Two protons and three neutrons in the 0f7/2 shell with a schematic force: bounds on the lowest I = 19/2, T = 1/2 level

Two protons and three neutrons occupy one j = 7/2 orbit, a finite basis of 16 states. In MeV,
H = −3 n₀ − 3 n₁ − 2 n₂ − 2 n₄ + 2 n₅ + 3 n₇,
where n_J counts the pairs of angular momentum J = 0, …, 7 (isospin 1 for even J, 0 for odd). Bound E, the lowest of the five levels with total spin I = 19/2 and isospin T = 1/2.

Bounds are rounded outwards (lower ones down, upper ones up). Gaps and percentages come from the printed numbers.

⟨H⟩ depends only on the mean n_J ≥ 0, so minimizing it under any conditions that every state obeys bounds E from below. There are 5·4/2 = 10 pairs, so E ≥ 10·(−3) = −30. Written as a sum over pairs, T² fixes Y = n₀ + n₂ + n₄ + n₆ at T(T + 1)/2 + 3·5·3/8 = 6. Likewise I² fixes X = 2 n₁ + 6 n₂ + 12 n₃ + 20 n₄ + 30 n₅ + 42 n₆ + 56 n₇ at I(I + 1) + 5·3·j(j + 1) = 399/4 + 945/4 = 336. These sum rules give −3.56, at n₁ = 70/27, n₆ = 6 and n₇ = 38/27.

The square of the rank-k multipole operator (k = 2, …, 7) can't be negative. Recoupled into pairs, it is G_k = 5 + 2 Σ R_k(J) n_J ≥ 0, with R_k(J) = −8(−1)^J{7/2 7/2 J; 7/2 7/2 k} (a 6j symbol). The isovector one (k ≥ 1) is G′_k = 15 + 2 (Σ_(J even) − 3 Σ_(J odd)) R_k(J) n_J ≥ 0. The SO(5) quasi-spin Casimir gives n₀ = [(5 − v)(17 − v)/4 + t(t + 1) − 3/4]/8 at seniority v and reduced isospin t. State counting allows (v, t) = (3, 1/2) and (5, 1/2), with n₀ = 7/8 and 0, so n₀ ≤ 7/8.

Of these 14 inequalities the minimum violates two. Each step imposes the violated one that raises the bound most. Bounds come from the unrounded minima.
1. G′₂ = 15 + (210 n₀ − 510 n₁ + 98 n₂ − 30 n₃ − 70 n₄ + 330 n₅ − 70 n₆ − 294 n₇)/105 is −83/15 there. Imposing G′₂ ≥ 0 gives E ≥ −2.05, at n₁ = 53/24, n₅ ≈ 0.798, n₆ = 6 and n₇ ≈ 0.994. In its place, G₃ (which was −3.8) would give −2.91.
2. G₃ = 5 − (462 n₀ + 286 n₁ + 22 n₂ − 186 n₃ − 202 n₄ + 6 n₅ + 238 n₆ − 98 n₇)/231 is −3.5 there. Imposing G₃ ≥ 0 gives E ≥ −1.75, at n₁ = 69/40, n₄ ≈ 1.384, n₅ = 41/65, n₆ ≈ 4.616 and n₇ ≈ 1.644.
Now all 14 hold. The linear program's multipliers give a certificate, in which no term after the first is negative in this sector. Using Σ n_J = 10,
H = −2501/1430 + (354/715) n₀ + (736/715) n₂ + (281/455) n₃ + (1227/4576) G′₂ + (177/2080) G₃ − (5927/2860) (Y − 6) + (787/8008) (X − 336) ≥ −2501/1430.
Leaving out one group at a time, the linear program falls to −2.91 without the G′_k and to −2.05 without the odd-rank G_k, and can spare seniority or the even-rank G_k.

Trial states in this sector bound E from above. One of greatest G₂, with n_J ≈ 0.72, 0.28, 0.82, 0.42, 1.35, 0.66, 3.11, 2.64, gives E ≤ 1.94. The best I = 19/2, T = 1/2 vector in 16 determinants (10 ms), with n_J ≈ 0.16, 0.62, 0.38, 0.37, 1.64, 1.32, 3.83, 1.70, gives E ≤ 1.39. The best vector's excess of 3.14 MeV over −1.75 comes from the certificate's terms (multiplier times value in the unrounded state), led by (1227/4576)·8.33 for G′₂ (71%), (736/715)·0.381 for n₂ (12%), (281/455)·0.368 for n₃ (7%), (177/2080)·2.36 for G₃ (6%) and (354/715)·0.156 for n₀ (2%). The other 2% is rounding.

For O of the form a†a†a† (T1) or a†a†a (T2), the three-body terms of O†O + OO† ≥ 0 cancel, which leaves 37 matrix conditions on the n_J, of size ≤ 8. Step 2 violates nine, above all T2 at rank 1/2 and isospin 1/2. That one implies −68 n₀ − 93 n₁ + 13 n₂ + 191 n₃ + 118 n₄ − 19 n₅ − 52 n₆ + 53 n₇ ≥ 0, where step 2 has −162, and this cut alone gives −1.60. With all 37, a minimum (uncertified) has n_J ≈ 0.00, 1.15, 0.00, 0.03, 2.14, 1.14, 3.86, 1.68.
conditions | E ≥ | gap | time
sum rules | −3.56 | 83% | <1 ms
linear program | −1.75 | 52% | 1 ms
+ T1 | −1.75 | 52% | 20 ms
+ T2 | −0.40 | 30% | 40 ms
Gaps to the upper bound are shares of the 6 MeV spread of the pair energies. So −0.40 ≤ E ≤ 1.39 MeV, with the lower bound from the T2 row, whose own certificate isn't printed.

Nearby spins have these numbers of levels, two lower bounds and upper bound.
I | levels | linear program | + T1, T2 | E ≤
11/2 | 10 | −8.04 | −6.51 | −5.73
13/2 | 9 | −6.77 | −5.27 | −3.54
15/2 | 8 | −5.29 | −3.84 | −2.35
17/2 | 6 | −3.62 | −2.22 | −1.53
19/2 | 5 | −1.75 | −0.40 | 1.39
21/2 | 3 | 0.31 | 1.61 | 2.28
23/2 | 2 | 2.57 | 3.83 | 5.08
25/2 | 1 | 5.03 | 6.26 | 7.38
A further trial vector, of unrestricted spin, puts the lowest T = 1/2 level at or below −8.84. Run on all 14 possible spins, listed or not, the linear program leaves I ≤ 9/2 for it, the least bound among the rest being −8.04 at I = 11/2. Adding T1 and T2 leaves I = 1/2, 3/2 or 5/2, the least bound among the rest being −8.41 at I = 7/2.